Anticommutators of three-fermion operators for the Hubbard model on a graph of six sites and ten bonds

The number of electrons is free. H is the hopping below for each spin, plus U(n↑ − ½)(n↓ − ½) on each site. Enclose the lowest eigenvalue E₀ for
  (a) the hopping (−c₁†c₂ − 4c₁†c₃ − 4c₁†c₄ − 4c₂†c₄ − 4c₂†c₅ − 2c₃†c₄ − 2c₃†c₅ − 2c₃†c₆ − 2c₄†c₅ − 2c₅†c₆ + h.c.), with U = 16, 16, 16, 16, 16, 8 site by site
  (b) the hopping (−c₁†c₂ − c₁†c₃ − 2c₁†c₄ − 2c₂†c₄ − c₂†c₅ − 2c₃†c₄ − 4c₃†c₅ − c₃†c₆ − 2c₄†c₅ − c₅†c₆ + h.c.), with U = 8
  (c) the hopping (−4c₁†c₂ − c₁†c₃ − 3c₁†c₄ − 3c₂†c₄ − c₂†c₅ − c₃†c₄ − 3c₃†c₅ − c₃†c₆ − c₄†c₅ − c₅†c₆ + h.c.), with U = 8
  (d) the hopping (−c₁†c₂ − 4c₁†c₃ − c₁†c₄ − c₂†c₄ − 4c₂†c₅ − c₃†c₄ − 4c₃†c₅ − 4c₃†c₆ − c₄†c₅ − 4c₅†c₆ + h.c.), with U = 16

Bounds are rounded outwards (lower ones down, upper ones up). Percentages come from the rounded numbers as printed.

(a) For the annihilator χ of one site and spin, let ζ = 2n − 1 for the opposite spin there. Let η be (U/8)ζχ plus each neighbour's annihilator times a share of that bond's hopping. Then η†η + ηη† is the number r², the sum of the squared coefficients. With A = rχ + η and B = rχ − η, A†A + BB† = 2r(r + K), where K is the site's shares of the bonds plus half its interaction. So K ≥ −r. Take
  at c₁, η = 2ζc₁ − (1/2)c₂ − 2c₃ − 2c₄, r² = 4 + 1/4 + 4 + 4 = 49/4
  at c₂, η = 2ζc₂ − (1/2)c₁ − 2c₄ − 2c₅, r² = 4 + 1/4 + 4 + 4 = 49/4
  at c₃, η = 2ζc₃ − 2c₁ − c₄ − c₅ − (3/2)c₆, r² = 4 + 4 + 1 + 1 + 9/4 = 49/4
  at c₄, η = 2ζc₄ − 2c₁ − 2c₂ − c₃ − c₅, r² = 4 + 4 + 4 + 1 + 1 = 14
  at c₅, η = 2ζc₅ − 2c₂ − c₃ − c₄ − (3/2)c₆, r² = 4 + 4 + 1 + 1 + 9/4 = 49/4
  at c₆, η = ζc₆ − (1/2)c₃ − (1/2)c₅, r² = 1 + 1/4 + 1/4 = 3/2
Each bond's two shares add up to its hopping, so H is the sum of the K over sites and spins, and E₀ ≥ −2(7/2 + 7/2 + 7/2 + √14 + 7/2 + √6/2) = −28 − √6 − 2√14 ≥ −37.9329.

For an upper bound, use a product of dimers, between which hopping has mean 0. A dimer with hopping t and repulsions U and U′ has the ground-state energy −√(4t² + (U + U′)²/16), and a lone electron has −U/4. Take the dimers 1–4, 2–5 and 3–6. Then E₀ ≤ −√(64 + 64) − √(64 + 64) − √(16 + 36) = −16√2 − 2√13 ≤ −29.8385.

Hence −37.9329 ≤ E₀ ≤ −29.8385, a gap of 103% of the trial energy's depth below the level of separate atoms (at −22). Numerically (uncertified) E₀ ≈ −33.9664, so the upper bound has 51% of the slack.

(b) Take
  at c₁, η = ζc₁ − (1/2)c₂ − (1/2)c₃ − (1/2)c₄, r² = 1 + 1/4 + 1/4 + 1/4 = 7/4
  at c₂, η = ζc₂ − (1/2)c₁ − (1/2)c₄ − (1/2)c₅, r² = 1 + 1/4 + 1/4 + 1/4 = 7/4
  at c₃, η = ζc₃ − (1/2)c₁ − c₄ − 2c₅ − (1/2)c₆, r² = 1 + 1/4 + 1 + 4 + 1/4 = 13/2
  at c₄, η = ζc₄ − (3/2)c₁ − (3/2)c₂ − c₃ − c₅, r² = 1 + 9/4 + 9/4 + 1 + 1 = 15/2
  at c₅, η = ζc₅ − (1/2)c₂ − 2c₃ − c₄ − (1/2)c₆, r² = 1 + 1/4 + 4 + 1 + 1/4 = 13/2
  at c₆, η = ζc₆ − (1/2)c₃ − (1/2)c₅, r² = 1 + 1/4 + 1/4 = 3/2
So E₀ ≥ −2(√7/2 + √7/2 + √26/2 + √30/2 + √26/2 + √6/2) = −√6 − 2√7 − 2√26 − √30 ≥ −23.4163.

Take the dimers 1–4 and 3–5, and one electron on each remaining site. Then E₀ ≤ −√(16 + 16) − √(64 + 16) − 2 − 2 = −4 − 4√2 − 4√5 ≤ −18.6011.

Hence −23.4163 ≤ E₀ ≤ −18.6011, a gap of 73% of the trial energy's depth below the level of separate atoms (at −12). Numerically E₀ ≈ −20.3640, so the lower bound has 63% of the slack.

(c) Take
  at c₁, η = ζc₁ − 2c₂ − (1/2)c₃ − (3/2)c₄, r² = 1 + 4 + 1/4 + 9/4 = 15/2
  at c₂, η = ζc₂ − 2c₁ − (3/2)c₄ − (1/2)c₅, r² = 1 + 4 + 9/4 + 1/4 = 15/2
  at c₃, η = ζc₃ − (1/2)c₁ − (1/2)c₄ − (3/2)c₅ − (1/2)c₆, r² = 1 + 1/4 + 1/4 + 9/4 + 1/4 = 4
  at c₄, η = ζc₄ − (3/2)c₁ − (3/2)c₂ − (1/2)c₃ − (1/2)c₅, r² = 1 + 9/4 + 9/4 + 1/4 + 1/4 = 6
  at c₅, η = ζc₅ − (1/2)c₂ − (3/2)c₃ − (1/2)c₄ − (1/2)c₆, r² = 1 + 1/4 + 9/4 + 1/4 + 1/4 = 4
  at c₆, η = ζc₆ − (1/2)c₃ − (1/2)c₅, r² = 1 + 1/4 + 1/4 = 3/2
So E₀ ≥ −2(√30/2 + √30/2 + 2 + √6 + 2 + √6/2) = −8 − 3√6 − 2√30 ≥ −26.3030.

Take the dimers 1–2 and 3–5, and one electron on each remaining site. Then E₀ ≤ −√(64 + 16) − √(36 + 16) − 2 − 2 = −4 − 4√5 − 2√13 ≤ −20.1553.

Hence −26.3030 ≤ E₀ ≤ −20.1553, a gap of 75% of the trial energy's depth below the level of separate atoms (at −12). Numerically E₀ ≈ −22.9338, so the lower bound has 55% of the slack.

(d) Take
  at c₁, η = 2ζc₁ − (1/2)c₂ − (3/2)c₃ − (1/2)c₄, r² = 4 + 1/4 + 9/4 + 1/4 = 27/4
  at c₂, η = 2ζc₂ − (1/2)c₁ − (1/2)c₄ − (3/2)c₅, r² = 4 + 1/4 + 1/4 + 9/4 = 27/4
  at c₃, η = 2ζc₃ − (5/2)c₁ − (1/2)c₄ − 2c₅ − (5/2)c₆, r² = 4 + 25/4 + 1/4 + 4 + 25/4 = 83/4
  at c₄, η = 2ζc₄ − (1/2)c₁ − (1/2)c₂ − (1/2)c₃ − (1/2)c₅, r² = 4 + 1/4 + 1/4 + 1/4 + 1/4 = 5
  at c₅, η = 2ζc₅ − (5/2)c₂ − 2c₃ − (1/2)c₄ − (5/2)c₆, r² = 4 + 25/4 + 4 + 1/4 + 25/4 = 83/4
  at c₆, η = 2ζc₆ − (3/2)c₃ − (3/2)c₅, r² = 4 + 9/4 + 9/4 = 17/2
So E₀ ≥ −2(3√3/2 + 3√3/2 + √83/2 + √5 + √83/2 + √34/2) = −6√3 − 2√5 − √34 − 2√83 ≥ −38.9163.

Take the dimers 1–4, 2–5 and 3–6. Then E₀ ≤ −√(4 + 64) − √(64 + 64) − √(64 + 64) = −16√2 − 2√17 ≤ −30.8736.

Hence −38.9163 ≤ E₀ ≤ −30.8736, a gap of 117% of the trial energy's depth below the level of separate atoms (at −24). Numerically E₀ ≈ −34.6823, so the lower bound has 53% of the slack.